Rydberg blockade on a king's graph with vacancies (47 atoms), at detuning Δ = 2

47 atoms sit on a square grid of spacing 1 (dots are empty):
  1  2  3  4  5  6  7  8
  9 10 11 12 13 14  . 15
  . 16  . 17 18  . 19 20
 21  .  . 22 23  . 24 25
  . 26  . 27 28 29 30 31
 32 33  . 34 35  . 36 37
  .  .  . 38 39 40  . 41
 42 43 44 45 46  .  . 47
A radius of 1.6 blockades 107 pairs. No such pair may be doubly excited. In units of half the Rabi frequency, H = −Σ σˣᵢ − Δk on the allowed configurations, where k counts excited atoms and Δ = 2. Bound the lowest energy E₀.

Bounds, including those on Hψ/ψ, ⟨k⟩ and the cliques' levels, are rounded outwards (lower ones down, upper ones up). Widths come from the printed bounds.

Keeping the blockade only inside the cliques {1,2,9,10}, {3,4,11,12}, {5,6,13,14}, {7,8,15}, {16,21}, {17,18,22,23}, {19,20,24,25}, {26,32,33}, {27,28,34,35}, {29}, {30,31,36,37}, {38,44,45}, {39,40,46}, {41,47}, {42,43} enlarges the space, which can only lower the energy. Each clique is then a superatom whose drive grows as √size, with lowest level −(2 + √(4 + 4×4))/2 > −3.237, −(2 + √(4 + 4×3))/2 = −3, −(2 + √(4 + 4×2))/2 > −2.733 and −(2 + √(4 + 4×1))/2 > −2.415, so E₀ ≥ −7×3.237 − 4×3 − 3×2.733 − 2.415 = −45.273. Keeping it inside the larger parts {1…23} and {24…47}, with 7026 and 17,476 states, certified diagonalization gives E₀ ≥ −19.650 − 23.426 = −43.076.

Off-diagonal elements are ≤ 0, so E₀ ≥ min Hψ/ψ for any ψ > 0 (Barta). The N(k) configurations with k excitations leave at most F(k) atoms free to be excited. Take ψ = 0.9ᵏ. Then Hψ/ψ (last column) is lowest for an excited set that leaves the most free:
k | N | F | −k/0.9 − 2k − 0.9F ≥
0 | 1 | 47 | −42.3
1 | 47 | 45 | −43.62
2 | 974 | 43 | −44.93
3 | 11,769 | 40 | −45.34
4 | 92,413 | 38 | −46.65
5 | 497,620 | 35 | −47.06
6 | 1,890,223 | 32 | −47.47
7 | 5,133,049 | 29 | −47.88
8 | 9,994,242 | 25 | −47.39
9 | 13,873,213 | 21 | −46.9
10 | 13,539,507 | 18 | −47.32
11 | 9,074,971 | 15 | −47.73
12 | 4,026,940 | 12 | −48.14
13 | 1,115,153 | 8 | −47.65
14 | 173,075 | 4 | −47.16
15 | 11,521 | 0 | −46.67
So this ψ gives E₀ ≥ −48.14. From above, ψ = 1.4ᵏ weights the rows by N×1.96ᵏ, mostly k = 8 (3.8%), k = 9 (10.3%), k = 10 (19.7%), k = 11 (25.9%), k = 12 (22.6%), k = 13 (12.2%) and k = 14 (3.7%). The unrounded weights give ⟨k⟩ ≥ 11.033, so E₀ ≤ −(2 + 2/1.4)⟨k⟩ ≤ −37.82.

Now let ψ be any function of k. Barta gives E₀ ≥ −47.6 if every ratio r(k) = ψ(k+1)/ψ(k) has F(k)r(k) ≤ 47.6 − 2k − k/r(k−1). Rounding each down:
  r(0) = 47.6/47 → 1.0127
  r(1) = (47.6 − 2 − 1/1.0127)/45 → 0.9913
  r(2) = (47.6 − 4 − 2/0.9913)/43 → 0.967
  r(3) = (47.6 − 6 − 3/0.967)/40 → 0.9624
  then 0.9327, 0.9211, 0.9089, 0.893, 0.9056, 0.9362, 0.9399, 0.9264, 0.8872, 0.8683, 0.8691
and finally 47.6 − 30 − 15/0.8691 ≈ 0.34 ≥ 0. This is a tridiagonal eigenproblem with squared off-diagonals (k+1)F(k) = 47, 90, 129, 160, 190, 210, 224, 232, 225, 210, 198, 180, 156, 112, 60. Rayleigh's upper bound replaces F(k) by its mean (k+1)N(k+1)/N(k), giving 47, 82.9, 109, 126, 135, 137, 133, 125, 112, 97.6, 81.1, 63.9, 46.8, 30.4, 15.0.

Barta's and Rayleigh's bounds, each optimized separately, with parameters counted after symmetry and widths relative to the 7.92 that driving provably gains below −30:
  ψ(k), from the two tridiagonal eigenvalues (15 parameters): [−47.60, −37.92], 122%
The larger parts do better from below, and narrow that to [−43.076, −37.92], 65%.

Elsewhere ψ(k) gives [−10.47, −9.30] at Δ = −4, [−28.30, −21.69] at Δ = 0 and [−302.98, −300.74] at Δ = 20. For large Δ the ends approach −15Δ − 60/Δ and −15Δ − 15.0/Δ.